Spin conditions in density-matrix bounds: VN, (8e, 9o)

The bond length is set to 1.54 Å. H is the Coulomb Hamiltonian of 8 electrons in the 9 natural orbitals of a CASSCF/cc-pVTZ solution, averaged equally over ³A₁ and ¹A₁, with 11 inner orbitals (7 a₁, 2 b₁, 2 b₂) kept full. This finite model is defined by its integrals in double precision, and its lower bounds say nothing about the continuum.

Orbitals (C2v labels; main atomic weights; outer means beyond the valence shells):
1 (a₁): σ; N 2p 55%, V 3d 43%
2 (b₁), 3 (b₂): π; N 2p 61%, V 3d 38%
4 (a₁): V 4sσ
5 (a₁): V 3dδ
6 (b₁), 7 (b₂): π*; V 3d 59%, N 2p 38%
8 (a₁): σ*; V 3d 46%, N 2p 41%
9 (a₂): outer N dδ

The determinant Φ with occupations |222110000⟩ and unpaired spins up lies at −997.1973 hartree. E is H's lowest triplet eigenvalue, in millihartree (mEh) from there, and −E will be called the correlation energy. How much does each way of imposing the spin tighten the lower bound, and can the bounds order the triplet and the singlet of this H?

Energy bounds are rounded outwards (lower ones down, upper ones up). The gaps and percentages that follow come from the printed numbers.

⟨H⟩ is linear in the one- and two-electron density matrices (the moments), so its minimum under conditions that every state obeys is a lower bound, here certified in interval arithmetic. The minimizing moments are called the optimum. With annihilators a, occupations n = a†a and their total N, ⟨B†B⟩ ≥ 0 for any linear combination B of monomials aa (D), a†a† (Q) or a†a (G). For aaa (T1) or a†aa (T2), the three-electron terms cancel in ⟨B†B + BB†⟩ ≥ 0. T2′ is ⟨B†B + CC†⟩ ≥ 0, where C is of type a†aa and B adds single annihilators to it.

Full CI (1,856 ³A₁ functions) gives a state Ψ with the leading weights |222110000⟩ 0.853, |112111010⟩ 0.021, |121110110⟩ 0.021, |211111100⟩ 0.020, |202112000⟩ 0.016, |220110200⟩ 0.016 and occupations 1.902, 1.898, 1.898, 1.002, 1.000, 0.101, 0.101, 0.096, 0.002. Ψ proves E ≤ −223.50 and is numerically exact, so a lower bound's gap to that is its own slack. The lowest singlet (¹A₁, led by |222110000⟩ 0.859, |112111010⟩ 0.021) is at most −207.80, the lowest quintet (⁵A₁, led by |212111000⟩ 0.426, |221110100⟩ 0.426) is at most −30.7 and the lowest septet (⁷A₁, led by |211111100⟩ 0.813, |111111110⟩ 0.066) is at most 189.3.

With only ⟨X(N − 8)⟩ = 0, for X = 1 or a†a, every spin is admitted. ⟨X(S_z − 1)⟩ = 0 admits every S ≥ 1. ⟨S²⟩ = 2 on spin-averaged moments admits mixtures, such as 2/3 singlet and 1/3 quintet (2/3×0 + 1/3×6 = 2). Those trial states give 2/3×(−207.80) + 1/3×(−30.7) ≈ −148.8, which is above E, so this mixture does no harm. One can also fix ⟨S²⟩ together with any S_z of the triplet. In the top component, S_z = 1, which is Ψ's and has 5 ↑ and 3 ↓ electrons, ⟨S₋S₊⟩ = 2 − 1×2 = 0, so ⟨XS₊⟩ = 0 as well.

Lower bounds on E, with gaps over the correlation energy (– was not run):
imposed | moments | DQG | DQG+T1 | DQG+T1+T2′ | seconds | ⟨S²⟩ at DQG
no spin | 498 | −249.2 (11%) | −241.26 (7.9%) | −227.74 (1.9%) | 0.3/0.5/4.0 | 2.01
S², averaged | 498 | −249.2 (11%) | −239.14 (7.0%) | −227.72 (1.9%) | 0.2/0.5/4.8 | 2.00
S_z = 1 alone | 1,279 | −239.05 (7.0%) | −236.03 (5.6%) | – | 1.7/3.3 | 2.01
S², S_z = 0 | 1,279 | −248.9 (11%) | −239.05 (7.0%) | – | 1.4/2.5 | 2.00
S², S_z = 1, S₊ | 1,279 | −238.68 (6.8%) | −235.89 (5.5%) | −226.46 (1.3%) | 1.4/4.1/26 | 2.00

The top component closes 41% of the averaged DQG gap. In a true triplet, the projection theorem gives that component's n↑, n↓ = n/2 ± 1/2 ⟨s·S⟩ for an orbital with occupation n and spin s. At the DQG optima (uncertified):
orbital | n↑, n↓ in Ψ | top component | averaged n | averaged ⟨s·S⟩ | implied n↑, n↓
1 | 0.953, 0.950 | 0.944, 0.943 | 1.878 | 0.008 | 0.943, 0.935
2 | 0.949, 0.949 | 0.941, 0.939 | 1.874 | 0.002 | 0.938, 0.936
3 | 0.949, 0.949 | 0.941, 0.939 | 1.874 | 0.002 | 0.938, 0.936
4 | 0.999, 0.002 | 0.998, 0.005 | 1.002 | 1.001 | 1.002, 0.001
5 | 0.989, 0.011 | 0.985, 0.015 | 1.000 | 0.984 | 0.992, 0.008
6 | 0.055, 0.047 | 0.066, 0.053 | 0.125 | 0.020 | 0.073, 0.053
7 | 0.055, 0.047 | 0.066, 0.053 | 0.125 | 0.020 | 0.073, 0.053
8 | 0.051, 0.045 | 0.058, 0.051 | 0.118 | −0.038 | 0.040, 0.078
9 | 0.001, 0.001 | 0.002, 0.002 | 0.004 | 0.001 | 0.003, 0.002
No triplet has n₄↑ = 1.002.

With S_z = 1 alone, the DQG optimum breaks ⟨XS₊⟩ = 0 for X = a†₅↓a₅↑.
term of XS₊ | Ψ | that optimum
a†₁↑a†₅↓a₅↑a₁↓ | −0.002 | −0.002
a†₂↑a†₅↓a₅↑a₂↓ | −0.004 | −0.006
a†₃↑a†₅↓a₅↑a₃↓ | −0.004 | −0.006
a†₄↑a†₅↓a₅↑a₄↓ | 0.003 | 0.008
n₅↓ − n₅↑n₅↓ | 0.010 | 0.020
a†₅↓a†₆↑a₆↓a₅↑ | −0.001 | 0.001
a†₅↓a†₇↑a₇↓a₅↑ | −0.001 | 0.001
a†₅↓a†₈↑a₈↓a₅↑ | −0.001 | −0.002
a†₅↓a†₉↑a₉↓a₅↑ | 0.000 | 0.000
sum | 0.000 | 0.014

Even in the top component, the DQG optimum violates T1, for example on orbitals 2, 3 [π], 5 [V 3dδ] and 6, 7 [π*]. Take B₁ = a₅↑a₃↑a₂↑ and B₂ = a₇↑a₆↑a₅↑ (braces are anticommutators).
rounded mean of | Ψ | DQG
{B₁†, B₁} = n₂↑n₃↑n₅↑ + (1−n₂↑)(1−n₃↑)(1−n₅↑) = 1 − n₂↑ − n₃↑ − n₅↑ + n₂↑n₃↑ + n₂↑n₅↑ + n₃↑n₅↑ | 0.896 | 0.881
{B₂†, B₂} = n₅↑n₆↑n₇↑ + (1−n₅↑)(1−n₆↑)(1−n₇↑) | 0.010 | −0.001
{B₁†, B₂} = [n₅↑ + (1−n₅↑)]a†₂↑a†₃↑a₇↑a₆↑ = a†₂↑a†₃↑a₇↑a₆↑ | −0.061 | −0.062
The last column's −0.001 for B₂ is already impossible, and the cross term makes it worse. For B = B₁ + 9B₂, ⟨B†B + BB†⟩ = 0.881 − 81×0.001 − 18×0.062 = −0.316, against 0.608 in Ψ. Alone, this 2×2 block gives E ≥ −238.63, closing 0.3% of the gap.

There too, the DQG optimum violates T2, for example on orbitals 3 [π] and 5 [V 3dδ]. For B = a†₃↓a₅↓a₅↑, {B†, B} = (1−n₃↓)n₅↑n₅↓ + n₃↓(1−n₅↑)(1−n₅↓) = n₃↓ − n₃↓n₅↑ − n₃↓n₅↓ + n₅↑n₅↓ has the rounded mean 0.000 in Ψ, but −0.003 in that optimum. Alone, this inequality gives E ≥ −238.65, closing 0.2% of the gap.

With averaged moments, the DQG optimum violates T1, for example on orbitals 5 [V 3dδ] and 7 [π*]. For B = a₇↑a₅↓a₅↑, {B†, B} = n₅↑n₅↓n₇↑ + (1−n₅↑)(1−n₅↓)(1−n₇↑) = 1 − n₅↑ − n₅↓ − n₇↑ + n₅↑n₅↓ + n₅↑n₇↑ + n₅↓n₇↑ has the rounded mean 0.000 in the averaged Ψ, but −0.011 in that optimum.

The singlet is bounded with averaged moments and ⟨S²⟩ = 0. With the top component's bounds and the two trial energies, that encloses its height above the triplet.
conditions | singlet ≥ | at least | at most
DQG | −231.5 | −231.5 − (−223.50) = −8.00 | −207.80 − (−238.68) = 30.88
DQG+T1 | −223.87 | −223.87 − (−223.50) = −0.37 | −207.80 − (−235.89) = 28.09
DQG+T1+T2′ | −211.66 | −211.66 − (−223.50) = 11.84 | −207.80 − (−226.46) = 18.66
DQG+T1+T2′ proves that the triplet is the lower of the two in these orbitals, and the last rung pins the splitting to a width of 6.82, or 43% of the trial energies' difference.